The three lowest S° levels of four bosons on a centre of charge 10, by Lehmann's method

Four identical spinless bosons of unit mass and charge −1 move around a fixed charge Z = 10. In the continuum and in atomic units, H = Σᵢ(pᵢ²/2 − 10/rᵢ) + Σᵢ<ⱼ 1/rᵢⱼ. The sector S° has L = 0 and odd parity, with multiplets at E₁ ≤ E₂ ≤ …. Enclose E₁, E₂ and E₃.

Bounds and ranges are rounded outwards (lower ends down, upper ends up), with c and η rounded up. Gaps and the last table's ranges come from the printed numbers.

For a large nuclear charge Z, first-order perturbation theory gives:
order as Z → ∞ | configuration | energy | at Z = 10
1 | 93.3% 1s2p3p4p and 6.7% 1s2p3d4d | −(205/288)Z² + 0.6080Z | −65.10
2 | 93.3% 1s2p3d4d and 6.7% 1s2p3p4p | −(205/288)Z² + 0.6335Z | −64.85
3 | 95.5% 1s2p3p5p and 4.5% 1s2p3d5d | −(1261/1800)Z² + 0.5582Z | −64.47
4 | 95.5% 1s2p3d5d and 4.5% 1s2p3p5p | −(1261/1800)Z² + 0.5762Z | −64.29

Lehmann's method needs a proved count of the S° levels below some ρ. Bazley's inequality 1/r₁₂ ≥ P(P r₁₂ P)⁻¹P gives solvable Hamiltonians below H, where P projects on pairs from a set of hydrogenic and compact Slater-type orbitals. All omitted orbitals of each l are lowered to the first of them (marked ≥) and feel no repulsion, so the lowest state that uses one is infinitely degenerate, and caps every bound.
orbitals | states | cap (core + omitted orbitals) | E₁ ≥ | E₂ ≥ | E₃ ≥ | E₄ ≥
no repulsion | – | – | −71.181 | −71.181 | −70.056 | −70.056
1s, 2p–5p, 3d–5d | 112 | P° + ≥4f, ≥4f at −66.662 | −66.662 | −66.662 | −66.662 | −66.662
1s, 2p–7p, 3d–7d, 4f + 2 compact | 1505 | Pᵉ + ≥8p at −64.838 | −65.853 | −65.645 | −65.165 | −65.009
1s, 2p–7p, 3d–7d, 4f + 5 compact | 2879 | Pᵉ + ≥8p at −64.712 | −65.708 | −65.525 | −65.029 | −64.895
1s, 2p–7p, 3d–7d, 4f + 9 compact | 6238 | Pᵉ + ≥8p at −64.678 | −65.667 | −65.471 | −64.990 | −64.848
1s, 2p–7p, 3d–7d, 4f + 14 compact | 12498 | Pᵉ + ≥8p at −64.661 | −65.646 | −65.447 | −64.969 | −64.827
1s, 2p–7p, 3d–7d, 4f + 25 compact | 50431 | Pᵉ + ≥8p at −64.644 | −65.626 | −65.421 | −64.950 | −64.807

From above, 500 Gaussians exp(−Σ aᵢⱼ rᵢ·rⱼ) times u·(v × w), with u, v and w linear in the rᵢ, projected on S°, give E₁ ≤ −65.5926, E₂ ≤ −65.3906 and E₃ ≤ −64.917. E₁ and E₂ are at least 0.17 apart; E₂ and E₃ are at least 0.44 apart; E₃ and E₄ are at least 0.11 apart. So exactly three levels lie below ρ = −64.807.

If (H − x)(H − ρ)/(H + c) is negative on a j-dimensional trial space, with H + c > 0, at least j levels lie between x and ρ. For normalized Ritz vectors ψᵢ with values Uᵢ, the inverse is needed only on Rᵢ = (H − Uᵢ)ψᵢ, and only from above (Goerisch). Split H into kinetic and potential energy, T + V. In this sector H ≥ −65.626, so a dilation gives 0.9T + V ≥ −65.626/0.9. Hence H + c ≥ 0.1(T + 40) for c = 77 ≥ 0.1 × 40 + 65.626/0.9. Heat kernels then give a matrix η ≥ ⟨Rᵢ,(T + 40)⁻¹Rⱼ⟩. As (ρ + c)/0.1 ≤ 122, level i loses about 122ηᵢᵢ/(ρ − Uᵢ) while that is well below the spacings. Otherwise a higher vector's loss can drag down the levels beneath it. The proved bounds solve the whole 3×3 problem, in ball arithmetic.
25 Gaussians (7.9 s): U = −65.476, −65.099, −64.796. The last isn't below ρ, so this count gives no lower bound.
70 Gaussians (35 s):
  U₁ = −65.578, ‖R₁‖² = 424, η₁₁ = 0.00867, proved E₁ ≥ −71.38
  U₂ = −65.361, ‖R₂‖² = 500, η₂₂ = 0.0183, proved E₂ ≥ −68.40
  U₃ = −64.8990, ‖R₃‖² = 447, η₃₃ = 0.0106, proved E₃ ≥ −66.73
200 Gaussians (210 s):
  U₁ = −65.591, ‖R₁‖² = 119, η₁₁ = 0.00124, proved E₁ ≥ −66.91
  U₂ = −65.387, ‖R₂‖² = 138, η₂₂ = 0.00263, proved E₂ ≥ −65.922
  U₃ = −64.914, ‖R₃‖² = 182, η₃₃ = 0.00209, proved E₃ ≥ −65.759
500 Gaussians (1200 s):
  U₁ = −65.5926, ‖R₁‖² = 55.2, loss ≈ 122 × 1.89×10⁻⁴/0.786 = 0.029, proved E₁ ≥ −65.6244
  U₂ = −65.3906, ‖R₂‖² = 69.3, loss ≈ 122 × 4.23×10⁻⁴/0.584 = 0.088, proved E₂ ≥ −65.4781
  U₃ = −64.917, ‖R₃‖² = 60.1, loss ≈ 122 × 3.13×10⁻⁴/0.110 = 0.35, proved E₃ ≥ −65.251

Lower bounds with 500 Gaussians, and gaps relative to binding energies of about 1.76, 1.56 and 1.09:
method | E₁ | E₂ | E₃
comparison Hamiltonian | −65.626 (1.9%) | −65.421 (1.9%) | −64.950 (3.0%)
Lehmann without the weight 1/(H + c) | −611 (31000%) | −185 (7700%) | −135.8 (6500%)
one vector, ρ = the next comparison level | −65.715 (7.0%) | −65.505 (7.3%) | −65.254 (31%)
one vector, ρ = the bound just proved for the level above | no bound | −65.734 (22%) | −65.254 (31%)
all three vectors together | −65.6244 (1.8%) | −65.4781 (5.6%) | −65.251 (31%)
For E₁, moving ρ from −65.421 to −64.807 by including the higher vectors narrows the gap by a factor of 3.8.

Only a core of unnatural parity couples with a free boson to S°. The S° continuum starts at the lowest Pᵉ level of three bosons, which a separate calculation puts in [−63.831, −63.830]. The best enclosures follow, with each binding energy also written as 24.5/ν². The last two columns are the trial states', and uncertified.
i | Eᵢ | Eᵢ − E₁ | binding | ν | ⟨Σrᵢ⟩ | repulsion
1 | [−65.6244, −65.5926] | 0 | [1.761, 1.795] | [3.694, 3.730] | 5.09 | 5.098
2 | [−65.421, −65.3906] | [0.171, 0.234] | [1.559, 1.591] | [3.924, 3.965] | 4.80 | 5.245
3 | [−64.950, −64.917] | [0.642, 0.708] | [1.086, 1.120] | [4.677, 4.750] | 6.92 | 4.696